Conditions for an energy difference from 2-RDM bounds: 8 electrons in 7 orbitals of aminoacetonitrile with its C2–C3 bond stretched to 3.35 Å

Aminoacetonitrile (C₂H₄N₂, SMILES NCC#N, with its heavy atoms numbered from the left), with its C2–C3 bond stretched from 1.45 to 3.35 Å. Its heavy atoms lie in the xy plane. Bond lengths in Å: N1–C2 1.46; C3–N4 1.14. We keep 8 electrons in 7 localized RHF/6-31G orbitals, and freeze the other 22. Filled in the mean field: 1 = sp(C3), 2 = sp(N4), 3 = π(C3–N4), 4 = πz(C3–N4). Empty: 5 = π*(C3–N4), 6 = πz*(C3–N4), 7 = π*(N1–C2).

H = Σ h_pq E_pq + ½ Σ (pq|rs)(E_pq E_rs − δ_qr E_ps), where E_pq = a_p†a_q + b_p†b_q, and a and b annihilate up and down electrons. Our bounds are for this finite model, defined by these rounded integrals, with h_pq = h_qp, (pq|rs) = (qp|rs) = (rs|pq) and all others zero. Repulsion integrals under 4 were replaced by their mean field. All energies are in millihartree.
h11 = −2829, h22 = −3586, h33 = −3426, h44 = −3427, h55 = −3109, h66 = −3108, h77 = −1367, h12 = 93, h13 = 1, h17 = 449, h27 = 148, h35 = 246, h46 = 245, h57 = 4
(11|11) = 547, (11|22) = 246, (11|33) = 364, (11|44) = 364, (11|55) = 425, (11|66) = 426, (11|77) = 253, (22|22) = 751, (22|33) = 487, (22|44) = 487, (22|55) = 482, (22|66) = 482, (22|77) = 132, (33|33) = 517, (33|44) = 475, (33|55) = 518, (33|66) = 481, (33|77) = 162, (44|44) = 517, (44|55) = 481, (44|66) = 518, (44|77) = 162, (55|55) = 553, (55|66) = 509, (55|77) = 178, (66|66) = 553, (66|77) = 178, (77|77) = 500
(13|13) = 27, (14|14) = 27, (15|15) = 52, (16|16) = 52, (17|17) = 57, (23|23) = 45, (24|24) = 45, (25|25) = 51, (26|26) = 51, (27|27) = 6, (34|34) = 21, (35|35) = 154, (36|36) = 15, (45|45) = 15, (46|46) = 154, (56|56) = 22, (57|57) = 5, (67|67) = 5
(11|12) = −4, (11|17) = −101, (11|35) = 110, (11|46) = 110, (22|12) = −10, (22|17) = −41, (22|27) = −48, (22|35) = −171, (22|46) = −171, (33|12) = −12, (33|17) = −70, (33|27) = −24, (33|35) = −49, (33|46) = −43, (44|12) = −12, (44|17) = −70, (44|27) = −24, (44|35) = −43, (44|46) = −49, (55|12) = −13, (55|17) = −87, (55|27) = −23, (55|35) = −14, (55|46) = −14, (66|12) = −13, (66|17) = −87, (66|27) = −23, (66|35) = −14, (66|46) = −13, (77|12) = 7, (77|17) = 69, (77|27) = 25, (77|35) = 29, (77|46) = 29
(12|17) = 4, (13|15) = 36, (13|25) = −4, (13|37) = −7, (13|57) = −11, (14|16) = 36, (14|26) = −4, (14|47) = −7, (14|67) = −11, (15|23) = 4, (15|25) = −14, (15|37) = −10, (15|57) = −15, (16|24) = 4, (16|26) = −14, (16|47) = −10, (16|67) = −15, (17|27) = 8, (17|35) = −28, (17|46) = −28, (23|25) = −45, (24|26) = −45, (27|35) = 14, (27|46) = 14, (34|56) = 19, (35|46) = 124, (36|45) = 15

Let Δ be the energy of the lowest triplet with 8 electrons less that of the lowest singlet with 8, which is a spin gap within these orbitals. The difference of two lower bounds only estimates Δ. A rigorous window takes each lower bound against the other state's upper bound, so its width is the sum of the two gaps. Which conditions narrow it? The variational 2-RDM (two-electron reduced density matrix) lower bound, or bootstrap, is a semidefinite program. Its unknowns are the one- and two-body moments (expectation values), and it minimizes ⟨H⟩ under conditions that the true state meets. The moments that it finds, the minimizer, need not be those of any state. They can be taken real, and averaged over spin rotations and the changes of orbitals' signs that leave H unchanged. For an open shell, averaging over rotations makes the program smaller but the bound weaker. We start with the sum rules ⟨N⟩ = 8, ⟨E_pq N⟩ = 8⟨E_pq⟩ and ⟨S²⟩ = 0 for the singlet, or ⟨N⟩ = 8, ⟨E_pq N⟩ = 8⟨E_pq⟩ and ⟨S²⟩ = 2 for the triplet, and with ⟨O†O⟩ ≥ 0 for every O that removes two electrons (the P condition), adds two (Q) or moves one (G). At each step we try further conditions, going on to larger ones, up to a limit, if none gains much. We shortlist them by their results, and from that list keep for both states the cheapest that narrows the window at least three quarters as much as the best. Where a cost differs between the states we give the larger.

For orbital 1, say, α1 = a1†a1, β1 = b1†b1, α1′ = 1 − α1, n1 = E11, m1 = 2 − n1, q1 = n1 − 1, S1 is its spin, and s1 and d1 project on single and double occupation. Numbers are computed in floating point unless they are called proved. Proved bounds are rounded outwards. Unproved energies and gains can be off by 1 in their last digit, as we round them so that they add up. Working uses the printed numbers, an expectation value given without working uses the unrounded moments, and a 0 may be a small number rounded.

The upper bounds come from trial states. Their main configurations are given as the number of electrons in each orbital, with their weights rounded down.
With 8 electrons, the lowest singlet eigenvector is at −14942.814, with 2222000 87.5%, 1222001 2.8%, 2211110 2.0%, 2202200 1.5%, 2220020 1.5%, 0222002 1.1%.
With 8 electrons, the lowest triplet eigenvector is at −14846.835, with 1222001 82.6%, 2122001 4.2%, 1221011 2.5%, 1212101 2.5%, 1211111 1.9%, 1202201 1.7%.
They put Δ at 95.979.

Step 1. P, Q and G leave gaps of 19.066 and 46.562. So the difference of the two lower bounds has an error of −27.496, and the window on Δ has width 65.628.

We look at the singlet. We show a few of the moments, rounded, in units of 10⁻³. We mostly pick ones that differ a lot from the trial state's, or that a test below depends on.
moment | meaning | trial state | minimizer
d7 | π*(N1–C2) doubly occupied | 14 | 20
n7 | electrons in π*(N1–C2) | 79 | 144
m1n6 | holes in sp(C3) times electrons in πz*(C3–N4) | 20 | 108
m1n7 | holes in sp(C3) times electrons in π*(N1–C2) | 100 | 168
n6n7 | electrons in πz*(C3–N4) times electrons in π*(N1–C2) | 15 | 102
E51² | a pair from sp(C3) to π*(C3–N4) | −69 | −187
E53E64 | electrons from π(C3–N4) to π*(C3–N4) and from πz(C3–N4) to πz*(C3–N4) | −280 | −346
Against the trial state, the minimizer changes the terms of H that move no electrons by +25.96. Among the others, it saves most on moving two electrons from π(C3–N4) and πz(C3–N4) to π*(C3–N4) and πz*(C3–N4) (−15.58), then a pair from sp(C3) to π*(C3–N4) (−6.13), then a pair from sp(C3) to πz*(C3–N4) (−6.10).
With K = n5 + n6 + n7 electrons excited, ⟨K(K − 1)⟩/⟨K⟩ would be 1 for double excitations alone. It is 1.04 in the trial state and 2.28 in the minimizer, whose excitations come in larger bunches.

To find the numbered tests, we scan thousands of simple inequalities at the minimizer, and pick a few that it breaks, favouring short ones with a large estimated gain.

(1) X = α7 + β7 − α1′ takes integer values, so X(X − 1) ≥ 0.
⟨½X(X − 1)⟩ = ⟨α1′ − α1′α7 − α1′β7 + α7β7⟩ = 56 − 54 − 30 + 20 = −8, which is impossible. The trial state gives 3.8. Mixing in 8/11.8 ≈ 68% of the trial state would repair it, so alone it can close at most that much of the gap.

We look at the triplet.
moment | meaning | trial state | minimizer
d6 | πz*(C3–N4) doubly occupied | 24 | 66
q1 | excess electrons in sp(C3) | 53 | 487
s1 | sp(C3) singly occupied | 941 | 467
S4·S5 | spin correlation of πz(C3–N4) and π*(C3–N4) | 5 | 32
E53E64 | electrons from π(C3–N4) to π*(C3–N4) and from πz(C3–N4) to πz*(C3–N4) | −258 | −350
Against the trial state, the minimizer changes the terms of H that move no electrons by −0.41. Among the others, it saves most on moving two electrons from π(C3–N4) and πz(C3–N4) to π*(C3–N4) and πz*(C3–N4) (−24.03), then a pair from πz(C3–N4) to πz*(C3–N4) (−15.84), then a pair from π(C3–N4) to π*(C3–N4) (−15.26).

(2) The spin of πz(C3–N4) can couple to π*(C3–N4) only while that holds one electron, and S4·S5 is −¾ in a singlet and ¼ in a triplet. So S4·S5 ≤ ¼ s5.
⟨¼ s5 − S4·S5⟩ = ¼(32) − 32 = −24, which is impossible. The trial state gives 8.7. So alone it can close at most 24/32.7 ≈ 73% of the gap.

(3) W = S4·S6 − 3 S3·S6 vanishes unless πz*(C3–N4) has an unpaired electron. If only orbital 4 has one too, W ≥ −¾, and if only 3 has, W ≥ −¾. If both have, W is −½ in the quartet and ½ ± ½√13 in the doublets. So, rounding down, W ≥ −(11/8) s6.
⟨(11/8) s6 + S4·S6 − 3 S3·S6⟩ = (11/8)(30) + (−7) − 3(32) ≈ −62, which is impossible. The trial state gives 45. So alone it can close at most 62/107 ≈ 58% of the gap.

Erdahl's T1 condition is ⟨O†O + OO†⟩ ≥ 0 for any sum O of products of three annihilators. The three-body terms cancel. T2 is like T1, but for products of a creator followed by two annihilators. T2′ extends T2 by letting each of its two squares add its own single annihilators, on any of the same orbitals, to O. Three sets in braces give the orbitals for each of O's three factors. Doublet or quartet limits O to that spin.
A condition's cost is its number of Lagrange multipliers: one for an equation or inequality, and r(r + 1)/2 for each spin block with r rows, which makes 3724 for P, Q and G. Its gain is the rise in the bound when we add it and solve again.
To search for good orbitals for a type of condition, we estimate the gains of many choices for one state, solve with up to three of the most promising, and list the best for that state. Other candidates may just take the orbitals of a numbered test. In all we solve with 13 conditions, and list 10.
condition | cost | singlet's gain | triplet's gain | error | width
(1) alone | 1 | 0.649 | 3.819 | −24.326 | 61.160
(2) alone | 1 | 0.487 | 1.923 | −26.060 | 63.218
(3) alone | 1 | 0.535 | 0.518 | −27.513 | 64.575
(1) for every choice of orbitals | 42 | 0.853 | 4.528 | −23.821 | 60.247
(2) for every choice of orbitals | 42 | 1.092 | 6.603 | −21.985 | 57.933
quartet T2 on {3,6}†{3,5,6}{4,5,6} | 78 | 0.772 | 0.007 | −28.261 | 64.849
T2′ on {5,6}†{5}{3,5} | 81 | 0.967 | 3.015 | −25.448 | 61.646
doublet T1 on {5,6}{1,3,4}{1,3,4} | 171 | 3.201 | 11.207 | −19.490 | 51.220
T1 on {5,6}{1,3,4}{1,3,4} | 192 | 3.201 | 11.207 | −19.490 | 51.220
T2′ on {5,6,7}†{4}{5,6} | 231 | 1.601 | 5.548 | −23.549 | 58.479
We keep doublet T1 on {5,6}{1,3,4}{1,3,4}, and the gaps become 15.865 and 35.355.

Step 2. The triplet has the larger gap.
moment | meaning | trial state | minimizer
s1 | sp(C3) singly occupied | 941 | 588
s7 | π*(N1–C2) singly occupied | 989 | 675
q1q7 | excess electrons in sp(C3) times excess electrons in π*(N1–C2) | −10 | −341
S3·S7 | spin correlation of π(C3–N4) and π*(N1–C2) | 0 | 32
E53E64 | electrons from π(C3–N4) to π*(C3–N4) and from πz(C3–N4) to πz*(C3–N4) | −258 | −349

The negative eigenvalues of the whole T1 matrix, over spin orbitals, add up to −585 in those units, with most weight on products of the orbitals 467 (7%), 357 (7%), 146 (5%) and 135 (5%). Those of T2 add up to −1845, led by 7†35 (3%), 7†46 (3%), 5†77 (2%) and 6†77 (2%).

(4) X = q1 + q7, the electrons in sp(C3) and π*(N1–C2) less 2, takes integer values, so X² ≥ X.
⟨X⟩ = ⟨q1 + q7⟩ = 383 + (−311) = 72
⟨X²⟩ = ⟨2 − s1 − s7 + 2 q1q7⟩ = 2000 − 588 − 675 + 2(−341) = 55
⟨½X(X − 1)⟩ = ½(55) − ½(72) = −8.5, which is impossible. The trial state gives 1.4.

(5) The spin of π*(N1–C2) can couple to π(C3–N4) only while that holds one electron. So S3·S7 ≤ ¼ s3.
⟨¼ s3 − S3·S7⟩ = ¼(90) − 32 = −9.5, which is impossible. The trial state gives 13.8.

Braces limit O to some orbitals. We can ask that a few orbitals have a positive reduced density matrix, with only the electron numbers and spins that the other orbitals can complete. Its higher moments are new unknowns, shared with any other condition on those orbitals.
We solve with 27 conditions, and list 11. From a long list like this one we also drop some at random, but never the best of all for that state.
condition | cost | singlet's gain | triplet's gain | error | width
(4) alone | 1 | 0.010 | 0.150 | −19.350 | 51.060
density matrix of {1,7} | 15 | 0.597 | 0.586 | −19.501 | 50.037
density matrix of {3,7} | 15 | 0.000 | 0.607 | −18.883 | 50.613
doublet T1 on {1,7}{4,6}{4,6} | 36 | 0.586 | 2.466 | −17.610 | 48.168
T1 on {1,7}{4,6}{4,6} | 39 | 0.586 | 2.466 | −17.610 | 48.168
(5) for every choice of orbitals | 42 | 0.104 | 1.064 | −18.530 | 50.052
quartet T2 on {1,6,7}†{1,6,7}{4,6,7} | 171 | 0.985 | 0.000 | −20.475 | 50.235
density matrices of {3,5,7} and {4,6,7} | 210 | 0.840 | 6.702 | −13.628 | 43.678
density matrices of {3,5,7}, {3,6,7} and {4,6,7} | 315 | 1.126 | 6.753 | −13.863 | 43.341
density matrices of {1,5,7}, {3,5,7}, {3,6,7} and {4,6,7} | 420 | 2.318 | 8.598 | −13.210 | 40.304
T1 on {1,2,3,5,7} | 875 | 3.586 | 7.747 | −15.329 | 39.887
We keep the density matrices of {1,5,7}, {3,5,7}, {3,6,7} and {4,6,7}, and the gaps become 13.547 and 26.757.

Step 3. The triplet has the larger gap.
moment | meaning | trial state | minimizer
q7 | excess electrons in π*(N1–C2) | −6 | −290
s1 | sp(C3) singly occupied | 941 | 647
s7 | π*(N1–C2) singly occupied | 989 | 695
E71² | a pair from sp(C3) to π*(N1–C2) | −7 | −75
E53E64 | electrons from π(C3–N4) to π*(C3–N4) and from πz(C3–N4) to πz*(C3–N4) | −258 | −334

We solve with 10 conditions, and list 5.
condition | cost | singlet's gain | triplet's gain | error | width
density matrices of {1,2,3}, {1,6,7}, {3,5,6} and {4,5,6} | 420 | 0.832 | 3.122 | −10.920 | 36.350
doublet T1 on {1,2,7}{3,4,5,6}{3,4,5,6} | 1176 | 3.498 | 8.909 | −7.799 | 27.897
T2 on {1,2,3,5,6,7}†{3,4}{5,6} | 1476 | 0.628 | 2.184 | −11.654 | 37.492
T1 on {1,3,4}{3,4,5,6}{3,4,5,6,7} | 1675 | 2.834 | 4.778 | −11.266 | 32.692
T2′ on {1,5,6,7}†{3,4}{3,5,6} | 1806 | 0.752 | 2.499 | −11.463 | 37.053
We keep doublet T1 on {1,2,7}{3,4,5,6}{3,4,5,6}, and the gaps become 10.049 and 17.848.

Step 4. The triplet has the larger gap. The unit is now 10⁻⁴.
moment | meaning | trial state | minimizer
q7 | excess electrons in π*(N1–C2) | −56 | −3038
s7 | π*(N1–C2) singly occupied | 9894 | 6833
m4n6 | holes in πz(C3–N4) times electrons in πz*(C3–N4) | 1386 | 2078
E61² | a pair from sp(C3) to πz*(C3–N4) | −99 | −967
E71² | a pair from sp(C3) to π*(N1–C2) | −74 | −674

(6) This tests the amplitude for moving a pair from sp(C3) to πz*(C3–N4) with the T1 operators u = a4a6b6, v = a1b1a4 and w = a2b2a4, writing (u,v) for ⟨u†v + vu†⟩.
(u,u) = ⟨α4α6β6 + α4′α6′β6′⟩ = ⟨α4′ − α4′α6 − α4′β6 + α6β6⟩ = 760 − 514 − 525 + 350 = 71
(v,v) = ⟨α1β1α4 + α1′β1′α4′⟩ = ⟨α4′ + α1β1 − α1α4′ − β1α4′⟩ = 760 + 3635 − 430 − 399 = 3566
(w,w) = ⟨α2β2α4 + α2′β2′α4′⟩ = ⟨1 − α2′ − β2′ − α4′ + α2′β2′ + α2′α4′ + β2′α4′⟩ = 10000 − 404 − 404 − 760 + 103 + 99 + 68 = 8702
(u,v) = ⟨a6†b6†b1a1⟩ = −483
(u,w) = ⟨a6†b6†b2a2⟩ = −618
(v,w) = ⟨a1†b1†b2a2⟩ = 49
For O = 15u + 2v + w, (O,O) = 225(71) + 4(3566) + 8702 + 60(−483) + 30(−618) + 4(49) = −8383, which is impossible. The trial state gives 2982.

We solve with 19 conditions, and list 11.
condition | cost | singlet's gain | triplet's gain | error | width
T1 on {4}{1,2,6}{1,2,6} | 51 | 0.151 | 0.151 | −7.799 | 27.595
density matrices of {1,2,7}, {1,4,6} and {3,5,6} | 315 | 1.042 | 1.241 | −7.600 | 25.614
density matrices of {1,2,7}, {2,4,7}, {2,6,7} and {3,4,5} | 420 | 0.898 | 0.940 | −7.757 | 26.059
T1 on {1,7}{3,4,7}{5,6,7} | 513 | 0.001 | 0.551 | −7.249 | 27.345
T2′ on {1,2,3,4,5,6}†{7}{1,2,6,7} | 1767 | 0.439 | 1.230 | −7.008 | 26.228
density matrices of {1,2,4,6} and {1,2,6,7} | 1804 | 2.315 | 3.073 | −7.041 | 22.509
T2′ on {1,2,4,6}†{1,6,7}{2,6,7} | 2511 | 0.830 | 1.150 | −7.479 | 25.917
T1 on {1,2,4,5,6,7} | 2695 | 1.445 | 1.283 | −7.961 | 25.169
T1 on {5,6,7}{1,2,3,4,6,7}{1,3,4,5,6,7} | 4501 | 2.237 | 1.868 | −8.168 | 23.792
all of T1 | 6958 | 4.164 | 2.860 | −9.103 | 20.873
T2′ on {1,2,4,6,7} | 10455 | 2.216 | 1.955 | −8.060 | 23.726
We keep the density matrices of {1,2,4,6} and {1,2,6,7}, and the gaps become 7.734 and 14.775.

In one more step we find no promising test that differs much from the earlier ones. We solve with 6 conditions, but the one that we would keep narrows the window by only 10%. We stop without it.

For comparison, P, Q and G would leave 5.885 and 15.498 with all of T1 at a cost of 6958, or 1.148 and 15.285 with all of T2′ at a cost of 74781.

For the member of the multiplet with Sz = S, which S₊ annihilates, instead of the average over rotations, P, Q and G alone would cost 10675 and leave an energy gap of 11.156 for the triplet.

For the conditions that we kept, the Lagrange multipliers write H as a constant plus terms with nonnegative expectation values (a sum-of-squares certificate, too long to print). Rounding them and the trial states, checking in exact arithmetic and rounding the result outwards proves −14950.549 ≤ E(singlet) ≤ −14942.813 and −14861.611 ≤ E(triplet) ≤ −14846.835.
So 81.202 ≤ Δ ≤ 103.714.